28 + 1 unequal charges on the sphere S³ with the Gaussian core exp(−3r²)

29 classical particles lie on the unit sphere in ℝ⁴: 28 of kind A with charge q = 1 and 1 of kind B with charge q = 3. A pair at chord distance r has the energy qq′ times exp(−3r²). Enclose the lowest total energy E₀.

Bounds are rounded outwards (lower ones down, upper ones up). Unless stated otherwise, gaps come from the printed bounds.

With t = x·y = 1 − r²/2, two unit charges have f(t) = exp(6t − 6). The zonal polynomials of S³ are P₁ = t, P₂ = (4t² − 1)/3, P₃ = 2t³ − t, P₄ = (16t⁴ − 12t² + 1)/5, … By the addition theorem, Σ_ij z_i z_j P_k(t_ij) ≥ 0 for any weights z.

First take z = q. Then any h = Σ c_k P_k ≤ f with c₁, c₂, … ≥ 0 gives E₀ ≥ [961c₀ − 37h(1)]/2, as Σq = 31 and Σq² = 37. That is the Delsarte–Yudin problem for M = 961/37 ≈ 25.973 equal particles. If their low multipoles vanished, a particle's partners would have Σ t^j = M⟨t^j⟩ − 1, with the uniform average ⟨t^j⟩, that is −1, 5.4932, −1, 2.2466, −1, 1.0291, … The best h of degree m touches f at the nodes t of their Gauss or Radau rule, with weights w, and proves 18.5 Σ w f. The table uses the unrounded t and w.
m | t (w) | f(t) | lower bound
1 | −0.040 (24.97) | 0.001949 | 0.90
2 | −1 (4.78), 0.187 (20.19) | 6.144×10⁻⁶, 0.007632 | 2.85
3 | −0.540 (11.65), 0.397 (13.33) | 9.715×10⁻⁵, 0.02681 | 6.63
4 | −1 (1.53), −0.357 (12.66), 0.467 (10.79) | 6.144×10⁻⁶, 0.0002918, 0.04094 | 8.23
5 | −0.789 (4.22), −0.212 (11.3), 0.500 (9.45) | 2.180×10⁻⁵, 0.0006953, 0.04970 | 8.836

A single h touches f at the same t for all pairs, whatever their charges. Instead give pairs of the kinds a and b their own h_ab = c_ab + Σ G_k[a, b] P_k ≤ f. If the matrices G_k are positive semidefinite, each multipole term T_k = ½ Σ_ij q_i q_j G_k[a_i, a_j] P_k(t_ij) is nonnegative, and E is a constant plus Σ_pairs qq′(f − h_ab) + Σ T_k. A certificate of degree 4, checked in interval arithmetic, is
h_AA = 0.03322 + 0.1042 P₁ + 0.1323 P₂ + 0.1063 P₃ + 0.0449 P₄
h_AB = 0.026 + 0.0739 P₁ + 0.0881 P₂ + 0.0598 P₃ + 0.0196 P₄
The lone B has no pair of its own, and G_k[B, B] = 0.0525, 0.0587, 0.0337, 0.0086. The G_k pass an exact positivity test, with determinants 9.3×10⁻⁶, 4.4×10⁻⁶, 6.3×10⁻⁶, 2.0×10⁻⁶. The constant is qq′c_ab for each pair, less ½q² Σ_k G_k[a, a] for each particle:
E₀ ≥ 378 × 0.03322 + 84 × 0.026 − 14 × 0.3877 − 4.5 × 0.1535 = 8.62261.

Semidefinite programs give the best certificates. The middle columns are the dual optimum's nearest shell with at least 0.05 partners, as t (partners), and are uncertified.
degree | A around A | A around B | lower bound | seconds
1 | −0.03 (27) | −0.08 (28) | 0.90 | 0.08
2 | 0.202 (21.78) | 0.128 (22.89) | 2.90 | 0.1
4 | 0.498 (11.25) | 0.335 (14.42) | 8.63 | 0.2
5 | 0.543 (9.32) | 0.359 (13.73) | 9.462 | 0.2
6 | 0.541 (9.37) | 0.396 (12.1) | 9.496 | 0.2
10 | 0.548 (9.02) | 0.373 (13.09) | 9.538 | 0.4
18 | 0.548 (9.02) | 0.373 (13.09) | 9.538 | 0.9

The best of 800 numerical descents has its nearest pairs in these ranges (up to four in a row).
pairs | t (partners) | energy of all such pairs
A around A | 0.69 to 0.36 (9.21), 0.15 (0.86), 0.05 to −0.12 (5.29), −0.19 to −0.23 (3) | 8.784
A around B | 0.41 to 0.37 (12), −0.21 (6), −0.3 (2), −0.51 (6) | 0.946
So 9.538 ≤ E₀ ≤ 9.730. Relative to the upper bound, the gap is 9.2% with a single h of degree 5, and with matrices 91% at degree 1, 70% at 2, 11% at 4, 2.8% at 5, 2.4% at 6, 2.0% at 10 and 2.0% at 18.

From unrounded values, the last gap comes from f − h on AA pairs (57%), T₅ (10%), T₆ (9%), T₉ (6%) and other terms, each no larger (18% in all). In the degree-18 certificate, the top eigenvectors of G₁, G₂, …, times the charges, weight a B 2.04, 1.87, 1.53, 1.06, 0.23, −3.51 times as much as an A, against the charge ratio 3.